Cutting a seven-site cluster with 15 bonds into fragments: lower bounds in the extended Hubbard model

The seven sites have one orbital each, and the 15 bonds are 1–2–…–7, 1–6, 1–7, 2–5, 2–6, 2–7, 3–5, 3–6, 4–7 and 5–7. The Hamiltonian is H = −t Σ hᵢⱼ + U Σ nᵢ↑nᵢ↓ + V Σ (nᵢ − 1)(nⱼ − 1), where hᵢⱼ = Σσ (c†ᵢσ cⱼσ + h.c.) hops along a bond. Here t = −1, U = 4 and V = 1 on the bonds, so energies are in units of |t|.

We bound E₀, the lowest energy of this finite lattice model with five electrons, using interacting pieces of at most six sites.

Bounds are rounded outwards (lower ones down, upper ones up). Gaps and percentages come from the printed numbers.

From above, the best determinant found gives −6.069 and a Lanczos vector of spin 1/2 over 735 determinants gives E₀ ≤ −6.542, with a hopping energy of −7.89. For a lower bound, put xᵢ = nᵢ − 1 and qᵢ = xᵢ²/2. Since Σxᵢ = −2, the on-site terms equal 4Σqᵢ − 4, and any multiple μ(Σxᵢ + 2) can be subtracted. If H is cut into pieces, E₀ is at least the sum of their lowest eigenvalues, each taken over all electron numbers N and spins S (Anderson's bound).

Start with the bonds. Each term is shared equally among those of the 15 pieces that contain it. Here μ = −6.6, which leaves a constant of 9.2. Like pieces share a row.

piece | how many | N, S | energy ≥
h₁₂ + (4/3)q₁ + 0.8q₂ + 2.2x₁ + 1.32x₂ + x₁x₂ | 5 | 1, 1/2 | −2.273
h₂₃ + 0.8q₂ + q₃ + 1.32x₂ + 1.65x₃ + x₂x₃ | 3 | 2, 0 | −2.080
h₂₅ + 0.8(q₂ + q₅) + 1.32(x₂ + x₅) + x₂x₅ | 6 | 2, 0 | −2.103
h₃₄ + q₃ + (4/3)q₄ + 1.65x₃ + 2.2x₄ + x₃x₄ | 1 | 1, 1/2 | −2.360

So E₀ ≥ 9.2 − 5×2.273 − 3×2.080 − 6×2.103 − 2.360 = −23.383. The pieces' ground states disagree: ⟨q₂⟩ is 0.177 in {1, 2} but 0.263 in {2, 3} (the symmetry-averaged trial state has 0.137). Moving a little of a term to the piece where it contributes the higher energy raises the sum.

The next table tunes the shares, then adds a free-electron piece that spans the whole graph (its minimum is −Σ|one-electron levels|), and then lets overlapping pieces trade terms Sᵢ·Sⱼ, xᵢxⱼ and longer hops that cancel in the sum. Each entry has its own tuned μ. A piece that lies inside a larger one is dropped.

pieces | how many | sites in each | equal | tuned | free piece | trades | gap/hopping energy | seconds
bonds | 15 | 2 | −23.334 | −22.631 | −10.107 | −10.107 | 45% | 0.7
stars (a site and its neighbours) | 3 | 6 | −7.582 | −6.668 | −6.668 | −6.620 | 0.99% | 13
connected triples | 28 | 3 | −16.660 | −10.738 | −8.433 | −8.147 | 20% | 6.4
triangles and squares | 14 | 3–4 | −11.896 | −10.652 | −8.376 | −8.044 | 19% | 1.9
connected sets of four | 33 | 4 | −12.230 | −8.220 | −7.902 | −7.571 | 13% | 14
fused triangles and squares (joined in pairs where they share a bond) | 12 | 4–5 | −10.572 | −7.560 | −7.502 | −7.235 | 8.8% | 6.4

For the stars, the three steps remove 88%, 0% and 5% of the equal shares' gap.

Here is a whole certificate on the stars, with the shares from the column “tuned” rounded. Here μ = −3.28, which leaves a constant of 2.56. A piece's slack is its mean in the trial state less its bound.

piece | copies | N, S | energy ≥ | slack
0.62(h₁₂ + h₁₆ + h₂₆) + 0.63h₁₇ + 0.48(h₂₃ + h₃₆) + 0.45(h₂₅ + h₅₆) + 0.47(h₂₇ + h₆₇) + 0.34h₃₅ + 0.12h₅₇ + 2.57q₁ + 2.66(q₂ + q₆) + 0.86q₃ + 0.66q₅ + 0.56q₇ + 2.17x₁ + 2.27(x₂ + x₆) + 0.83(x₃ + x₇) + 0.76x₅ + 1.08(x₁x₂ + x₁x₆) + 0.16x₁x₇ + 0.45(x₂x₃ + x₃x₆) + 0.47(x₂x₅ + x₅x₆) + 1.04x₂x₆ + 0.55(x₂x₇ + x₆x₇) + 0.04x₃x₅ + 0.29x₅x₇ | 1 | 4, 1 | −3.446 | 0.056
0.38(h₁₂ + h₁₆ + h₅₇) + 0.37h₁₇ + 0.1(h₂₅ + h₅₆) + 0.19h₂₆ + 0.29(h₂₇ + h₆₇) + 0.25h₄₅ + 0.36h₄₇ + 1.43q₁ + 0.28(q₂ + q₆) + 0.53q₄ + 0.7q₅ + 1.91q₇ + 1.11x₁ + 0.29(x₂ + x₆) + 0.47x₄ + 0.38x₅ + 1.46x₇ − 0.08(x₁x₂ + x₁x₆) + 0.84x₁x₇ + 0.1(x₂x₅ + x₅x₆) + 0.03x₂x₆ + 0.2(x₂x₇ + x₆x₇) − 0.02x₄x₅ + 0.24x₄x₇ + 0.17x₅x₇ | 1 | 4, 0 | −1.876 | 0.038
0.52(h₂₃ + h₃₆) + 0.45(h₂₅ + h₅₆) + 0.19h₂₆ + 0.24(h₂₇ + h₆₇) + h₃₄ + 0.66h₃₅ + 0.75h₄₅ + 0.64h₄₇ + 0.5h₅₇ + 1.06(q₂ + q₆) + 3.14q₃ + 3.47q₄ + 2.64q₅ + 1.53q₇ + 0.72(x₂ + x₆) + 2.45x₃ + 2.81x₄ + 2.14x₅ + 0.99x₇ + 0.55(x₂x₃ + x₃x₆) + 0.43(x₂x₅ + x₅x₆) − 0.07x₂x₆ + 0.25(x₂x₇ + x₆x₇) + x₃x₄ + 0.96x₃x₅ + 1.02x₄x₅ + 0.76x₄x₇ + 0.54x₅x₇ | 1 | 5, 1/2 | −3.917 | 0.042

So E₀ ≥ 2.56 − 3.446 − 1.876 − 3.917 = −6.679. The slacks add up to 0.136, which is this certificate's gap up to rounding, and 41% of that lies in the piece on {1, 2, 3, 5, 6, 7}. The best entry in the table of all the cuts gives −6.620 ≤ E₀ ≤ −6.542.